A lower bound worked in full for fluoroborane (H₂BF) with B–F at 1.9 Å, (4e, 4o)

The model geometry is planar C2v, with these bond lengths in Å: B–F 1.32; each B–H 1.21. Angle: H1–B–H2 124°. From there B–F is set to 1.9 Å, the pieces moving rigidly. H is the Coulomb Hamiltonian of 4 electrons in the 4 natural orbitals of a ¹A₁ CASSCF/def2-SVP solution, with 6 inner orbitals (4 a₁, 2 b₂) kept full.

Orbitals (C2v labels; main atomic weights; outer means beyond the valence shells):
1 (b₁): F 2pπ
2 (a₁): σ(B–F); F 2p 77%, B 2p 17%
3 (a₁): σ*(B–F); B 2p 46%, F 2p 18%, non-valence 15%
4 (b₁): outer F p

With E_pq = Σ_σ a†_pσ a_qσ, and leaving out the constant energy of the nuclei and inner orbitals, H = Σ h_pq E_pq + ½ Σ (pq|rs)(E_pq E_rs − δ_qr E_ps). The integrals below, rounded to whole millihartrees (mEh), define this finite model, whose lower bounds say nothing about the continuum. Those not related to them by permutation symmetry are zero.
h₁₁ = −2747, h₂₂ = −2661, h₃₃ = −1781, h₄₄ = −1194, h₁₄ = 594, h₂₃ = 672
(11|11) = 848, (22|22) = 723, (33|33) = 651, (44|44) = 540, (11|22) = 688, (11|33) = 595, (11|44) = 644, (22|33) = 649, (22|44) = 558, (33|44) = 518
(12|12) = 38, (13|13) = 22, (14|14) = 170, (23|23) = 215, (24|24) = 20, (34|34) = 30
(11|14) = −249, (11|23) = −243, (12|13) = −21, (12|24) = −6, (12|34) = 27, (13|24) = 17, (13|34) = −11, (14|22) = −171, (14|23) = 141, (14|33) = −142, (14|44) = −165, (22|23) = −194, (23|33) = −117, (23|44) = −146, (24|34) = 1

Enclose its lowest singlet energy E by a trial state and a certificate short enough to check.

Energy bounds are rounded outwards (lower ones down, upper ones up), and floors on eigenvalues and the certificate's constant are rounded down. Gaps come from the printed energies.

The determinant Φ with occupations |2200⟩ has E₀ = 2h₁₁ + 2h₂₂ + (11|11) + (22|22) + 4(11|22) − 2(12|12) = −6569. These orthogonal functions have its spin:
E₃₂²Φ/2, with coupling to Φ (23|23) = 215, lies −2h₂₂ + 2h₃₃ − (22|22) + (33|33) − 4(11|22) + 4(11|33) + 2(12|12) − 2(13|13) = 1348 above it
E₃₂E₄₁Φ, with squared norm 4 and coupling to Φ −2(13|24) + 4(14|23) = 530
E₄₁²Φ/2, with coupling to Φ (14|14) = 170
On Φ and these, H − E₀ has the lower triangle [0; 215, 1348; 530, 510, 8672; 170, 0, 510, 2314]. The coefficients 1, −0.13, −0.05, −0.06 give E ≤ −6569 − 66.8184/1.0305 ≤ −6633.84. Full CI, which is numerically exact, gives E ≤ −6636.751, so the correlation energy E₀ − E is 67.751 mEh.

On 4 electrons, H is a sum over pairs of K = (h + h′)/3 + v, where h and h′ act on the pair's two electrons and v is their repulsion. A singlet has on average 3 singlet and 3 triplet pairs. Each costs at least K's lowest eigenvalue for its spin (the D condition). The normalized pair 11 has 2×(−2747)/3 + 848 = −983.3, and 12 has (−2747 − 2661)/3 + 688 ± 38. Here are K's blocks, as rounded lower triangles, each with a floor on its eigenvalues that was proved by exact elimination.
Singlet 11, 14, 22, 23, 33, 44: [−983.3; −72.1, −499.7; 38.0, −8.5, −1051.0; −29.7, 44.0, 42.4, −616.7; 22.0, −15.6, 215.0, 151.3, −536.3; 170.0, 46.7, 20.0, 1.4, 30.0, −256.0] ≥ −1135.5
Singlet 12, 13, 24, 34: [−1076.7; −40.0, −892.3; 21.0, 168.0, −707.0; 158.0, 45.0, 79.0, −443.7] ≥ −1128.9
Triplet 12, 13, 24, 34: [−1152.7; 2.0, −936.3; −33.0, −114.0, −747.0; −124.0, −67.0, 77.0, −503.7] ≥ −1177.5
Triplet 14, 23: [−839.7; 10.0, −1046.7] ≥ −1047.2
So E ≥ −3×1135.5 − 3×1177.5 = −6939.0, a gap of 446% of the correlation energy.

Holes give the Q condition. The full shell has the Fock elements F₁₁ = −2747 + 848 + 2×688 − 38 + 2×595 − 22 + 2×644 − 170 = 1725, F₂₂ = −2661 + 723 + 2×688 − 38 + 2×649 − 215 + 2×558 − 20 = 1579, F₃₃ = −1781 + 651 + 2×595 − 22 + 2×649 − 215 + 2×518 − 30 = 2127, F₄₄ = −1194 + 540 + 2×644 − 170 + 2×558 − 20 + 2×518 − 30 = 2566, F₁₄ = −429 and F₂₃ = −397, and the energy tr(h + F) = −386. Its 4 holes have −F for h and the same repulsion, and form 3 singlet and 3 triplet pairs.
Singlet 11, 14, 22, 23, 33, 44: [−302.0; −149.9, −616.3; 38.0, −8.5, −329.7; −29.7, 44.0, −87.2, −371.3; 22.0, −15.6, 215.0, 21.7, −767.0; 170.0, −31.1, 20.0, 1.4, 30.0, −1170.7] ≥ −1204.4
Singlet 12, 13, 24, 34: [−375.3; −131.7, −667.0; −34.0, 168.0, −803.7; 158.0, −10.0, −12.7, −1016.3] ≥ −1055.4
Triplet 12, 13, 24, 34: [−451.3; −89.7, −711.0; 22.0, −114.0, −843.7; −124.0, −12.0, −14.7, −1076.3] ≥ −1103.8
Triplet 14, 23: [−956.3; 10.0, −801.3] ≥ −957.0
So E ≥ −386 − 3×1204.4 − 3×1103.8 = −7310.6, a gap of 995%.

Subtracting squares first does better. Let γ_pq = ⟨E_pq⟩ and Γ_pq,rs = Σ_στ ⟨a†_pσ a†_qτ a_sτ a_rσ⟩ = Γ_qp,sr = Γ_rs,pq in a real state, so that ⟨H⟩ = Σ h_pq γ_pq + ½ Σ (pr|qs) Γ_pq,rs. ‖B‖² is ⟨B†B⟩ summed over any spin components, and P†_pq = a†_p↑a†_q↓ + a†_q↑a†_p↓ (one term if p = q).
s₁ = ‖E₂₃ + 0.57E₁₄ + 0.21E₃₂ + 0.15E₄₁‖² = 0.0225γ₁₁ + 0.0441γ₂₂ + γ₃₃ + 0.3249γ₄₄ + 0.3474Γ₁₄,₄₁ + 1.0441Γ₂₃,₃₂ + 0.171Γ₁₁,₄₄ + 0.5394Γ₁₂,₄₃ + 1.203Γ₁₃,₄₂ + 0.42Γ₂₂,₃₃
s₂ = ‖P†₁₁ + 0.53P†₂₂ + 0.11P†₃₃ + 0.09P†₄₄‖² = 1.3011 − γ₁₁ − 0.2809γ₂₂ − 0.0121γ₃₃ − 0.0081γ₄₄ + 0.5Γ₁₁,₁₁ + 0.14045Γ₂₂,₂₂ + 0.00605Γ₃₃,₃₃ + 0.00405Γ₄₄,₄₄ + 0.53Γ₁₁,₂₂ + 0.11Γ₁₁,₃₃ + 0.09Γ₁₁,₄₄ + 0.0583Γ₂₂,₃₃ + 0.0477Γ₂₂,₄₄ + 0.0099Γ₃₃,₄₄
s₃ = ‖E₃₄ + 0.65E₂₁ − 0.36E₂₄‖² = 0.4225γ₁₁ + 1.1296γ₄₄ − 0.468γ₁₄ + 0.4225Γ₁₂,₂₁ + 0.1296Γ₂₄,₄₂ + Γ₃₄,₄₃ − 0.468Γ₁₂,₂₄ + 1.3Γ₁₃,₂₄ − 0.72Γ₂₄,₄₃
s₄ = ‖P†₁₁ − 0.51P†₁₄ − 0.16P†₂₃‖² = 1.5714 − 1.2601γ₁₁ − 0.0256γ₂₂ − 0.0256γ₃₃ − 0.2601γ₄₄ + 1.02γ₁₄ + 0.5Γ₁₁,₁₁ + 0.2601Γ₁₄,₁₄ + 0.2601Γ₁₄,₄₁ + 0.0256Γ₂₃,₂₃ + 0.0256Γ₂₃,₃₂ − 1.02Γ₁₁,₁₄ − 0.32Γ₁₁,₂₃ + 0.1632Γ₁₄,₂₃ + 0.1632Γ₁₄,₃₂
s₅ = ‖E₁₄ + 0.15E₃₃ + 0.11E₃₂ + 0.08E₄₁‖² = 0.0064γ₁₁ + 0.0121γ₂₂ + 0.0225γ₃₃ + γ₄₄ + 0.033γ₂₃ + 1.0064Γ₁₄,₄₁ + 0.0121Γ₂₃,₃₂ + 0.0225Γ₃₃,₃₃ + 0.16Γ₁₁,₄₄ + 0.22Γ₁₂,₄₃ + 0.0176Γ₁₃,₄₂ + 0.324Γ₁₃,₄₃ + 0.033Γ₂₃,₃₃
s₆ = ‖P†₂₂ − 0.54P†₁₁ + 0.14P†₃₃ − 0.02P†₄₄‖² = 1.3116 − 0.2916γ₁₁ − γ₂₂ − 0.0196γ₃₃ − 0.0004γ₄₄ + 0.1458Γ₁₁,₁₁ + 0.5Γ₂₂,₂₂ + 0.0098Γ₃₃,₃₃ + 0.0002Γ₄₄,₄₄ − 0.54Γ₁₁,₂₂ − 0.0756Γ₁₁,₃₃ + 0.0108Γ₁₁,₄₄ + 0.14Γ₂₂,₃₃ − 0.02Γ₂₂,₄₄ − 0.0028Γ₃₃,₄₄
s₇ = ‖P†₁₂ − 0.28P†₁₃ + 0.08P†₃₄‖² = 2.1696 − 1.0784γ₁₁ − γ₂₂ − 0.0848γ₃₃ − 0.0064γ₄₄ + 0.0448γ₁₄ + 0.56γ₂₃ + Γ₁₂,₁₂ + Γ₁₂,₂₁ + 0.0784Γ₁₃,₁₃ + 0.0784Γ₁₃,₃₁ + 0.0064Γ₃₄,₃₄ + 0.0064Γ₃₄,₄₃ − 0.56Γ₁₂,₁₃ − 0.56Γ₁₂,₃₁ + 0.16Γ₁₂,₃₄ + 0.16Γ₁₂,₄₃ − 0.0448Γ₁₃,₃₄ − 0.0448Γ₁₃,₄₃
s₈ = ‖E₁₃ + 0.13E₁₂‖² = 0.0169γ₂₂ + γ₃₃ + 0.26γ₂₃ + 0.0169Γ₁₂,₂₁ + Γ₁₃,₃₁ + 0.26Γ₁₂,₃₁
s₉ = ‖E₂₄ + 0.36E₂₁ + 0.12E₃₄‖² = 0.1296γ₁₁ + 1.0144γ₄₄ + 0.72γ₁₄ + 0.1296Γ₁₂,₂₁ + Γ₂₄,₄₂ + 0.0144Γ₃₄,₄₃ + 0.72Γ₁₂,₂₄ + 0.0864Γ₁₃,₂₄ + 0.24Γ₂₄,₄₃

In ⟨H⟩ − 336s₁ − 288s₂ − 123s₃ − 145.6s₄ − 294s₅ − 215s₆ − 139s₇ − 142.9s₈ − 53.4s₉, these coefficients change:
constant: −1.3011×288 − 1.5714×145.6 − 1.3116×215 − 2.1696×139 ≥ −1187.09
γ₁₁: −2747 − 0.0225×336 + 288 − 0.4225×123 + 1.2601×145.6 − 0.0064×294 + 0.2916×215 + 1.0784×139 − 0.1296×53.4 ≈ −2131.27
γ₂₂: −2661 − 0.0441×336 + 0.2809×288 + 0.0256×145.6 − 0.0121×294 + 215 + 139 − 0.0169×142.9 ≈ −2243.16
γ₃₃: −1781 − 336 + 0.0121×288 + 0.0256×145.6 − 0.0225×294 + 0.0196×215 + 0.0848×139 − 142.9 ≈ −2243.3
γ₄₄: −1194 − 0.3249×336 + 0.0081×288 − 1.1296×123 + 0.2601×145.6 − 294 + 0.0004×215 + 0.0064×139 − 1.0144×53.4 ≈ −1749.1
γ₁₄: 1188 + 0.468×123 − 1.02×145.6 − 0.0448×139 − 0.72×53.4 ≈ 1052.38
γ₂₃: 1344 − 0.033×294 − 0.56×139 − 0.26×142.9 ≈ 1219.3
Γ₁₁,₁₁: 424 − 0.5×288 − 0.5×145.6 − 0.1458×215 ≈ 175.85
Γ₁₂,₁₂: 688 − 139 = 549
Γ₁₂,₂₁: 38 − 0.4225×123 − 139 − 0.0169×142.9 − 0.1296×53.4 ≈ −162.3
Γ₁₃,₁₃: 595 − 0.0784×139 ≈ 584.1
Γ₁₃,₃₁: 22 − 0.0784×139 − 142.9 ≈ −131.8
Γ₁₄,₁₄: 644 − 0.2601×145.6 ≈ 606.13
Γ₁₄,₄₁: 170 − 0.3474×336 − 0.2601×145.6 − 1.0064×294 ≈ −280.48
Γ₂₂,₂₂: 361.5 − 0.14045×288 − 0.5×215 ≈ 213.55
Γ₂₃,₂₃: 649 − 0.0256×145.6 ≈ 645.27
Γ₂₃,₃₂: 215 − 1.0441×336 − 0.0256×145.6 − 0.0121×294 ≈ −143.1
Γ₂₄,₄₂: 20 − 0.1296×123 − 53.4 ≈ −49.34
Γ₃₃,₃₃: 325.5 − 0.00605×288 − 0.0225×294 − 0.0098×215 ≈ 315.04
Γ₃₄,₃₄: 518 − 0.0064×139 ≈ 517.11
Γ₃₄,₄₃: 30 − 123 − 0.0064×139 − 0.0144×53.4 ≈ −94.66
Γ₄₄,₄₄: 270 − 0.00405×288 − 0.0002×215 ≈ 268.79
Γ₁₁,₁₄: −498 + 1.02×145.6 ≈ −349.49
Γ₁₁,₂₂: 38 − 0.53×288 + 0.54×215 = 1.46
Γ₁₁,₂₃: −42 + 0.32×145.6 ≈ 4.59
Γ₁₁,₃₃: 22 − 0.11×288 + 0.0756×215 ≈ 6.57
Γ₁₁,₄₄: 170 − 0.171×336 − 0.09×288 − 0.16×294 − 0.0108×215 ≈ 37.26
Γ₁₂,₁₃: −486 + 0.56×139 = −408.16
Γ₁₂,₂₄: −12 + 0.468×123 − 0.72×53.4 ≈ 7.12
Γ₁₂,₃₁: −42 + 0.56×139 − 0.26×142.9 ≈ −1.31
Γ₁₂,₃₄: 34 − 0.16×139 = 11.76
Γ₁₂,₄₃: 282 − 0.5394×336 − 0.22×294 − 0.16×139 ≈ 13.84
Γ₁₃,₂₄: 54 − 1.3×123 − 0.0864×53.4 ≈ −110.51
Γ₁₃,₃₄: −22 + 0.0448×139 ≈ −15.77
Γ₁₃,₄₂: 282 − 1.203×336 − 0.0176×294 ≈ −127.38
Γ₁₃,₄₃: −284 − 0.324×294 + 0.0448×139 ≈ −373.03
Γ₁₄,₂₃: 54 − 0.1632×145.6 ≈ 30.24
Γ₁₄,₃₂: 34 − 0.1632×145.6 ≈ 10.24
Γ₂₂,₃₃: 215 − 0.42×336 − 0.0583×288 − 0.14×215 ≈ 26.99
Γ₂₂,₄₄: 20 − 0.0477×288 + 0.02×215 ≈ 10.56
Γ₂₃,₃₃: −234 − 0.033×294 ≈ −243.7
Γ₂₄,₄₃: 2 + 0.72×123 − 0.24×53.4 ≈ 77.74
Γ₃₃,₄₄: 30 − 0.0099×288 + 0.0028×215 ≈ 27.75
Sharing each, unrounded, among its equal moments gives new integrals, and a new K.
Singlet 11, 14, 22, 23, 33, 44: [−1069.14; 0.92, −967.80; 1.46, −8.49, −1068.34; 3.25, 20.24, 13.04, −993.32; 6.57, −15.56, 26.99, 115.07, −865.46; 37.26, 14.70, 10.56, 1.41, 27.75, −628.48] ≥ −1072.45
Singlet 12, 13, 24, 34: [−1071.45; −1.52, −1005.88; 7.95, −118.95, −822.09; 12.80, −19.00, 96.09, −908.35] ≥ −1072.46
Triplet 12, 13, 24, 34: [−746.84; −0.21, −742.29; −0.84, 8.43, −723.41; −1.04, 3.23, 18.35, −719.03] ≥ −746.89
Triplet 14, 23: [−406.85; 10.00, −707.11] ≥ −707.45
So E ≥ −1187.09 − 3×1072.46 − 3×746.89 = −6645.14, a gap of 12%, and with the short trial state −6645.14 ≤ E ≤ −6633.84.

What each square buys, with the weights optimized afresh each time:
square | E ≥ with those up to it | E ≥ with all but it
s₁ | −6834.4 | −6820.5
s₂ | −6769.1 | −6745.6
s₃ | −6755.1 | −6691.0
s₄ | −6702.7 | −6686.4
s₅ | −6690.6 | −6677.6
s₆ | −6686.6 | −6685.9
s₇ | −6668.7 | −6685.4
s₈ | −6661.2 | −6665.4
s₉ | −6645.1 | −6661.2

A semidefinite program over all squares of aa, a†a† and a†a (DQG) certifies −6638.069 (a gap of 1.9%, in 0.02 s). Adding T1 and T2′, the sums of two squares of cubic operators whose three-electron terms cancel, gives −6636.789 (a gap of 0.056%, in 0.04 s).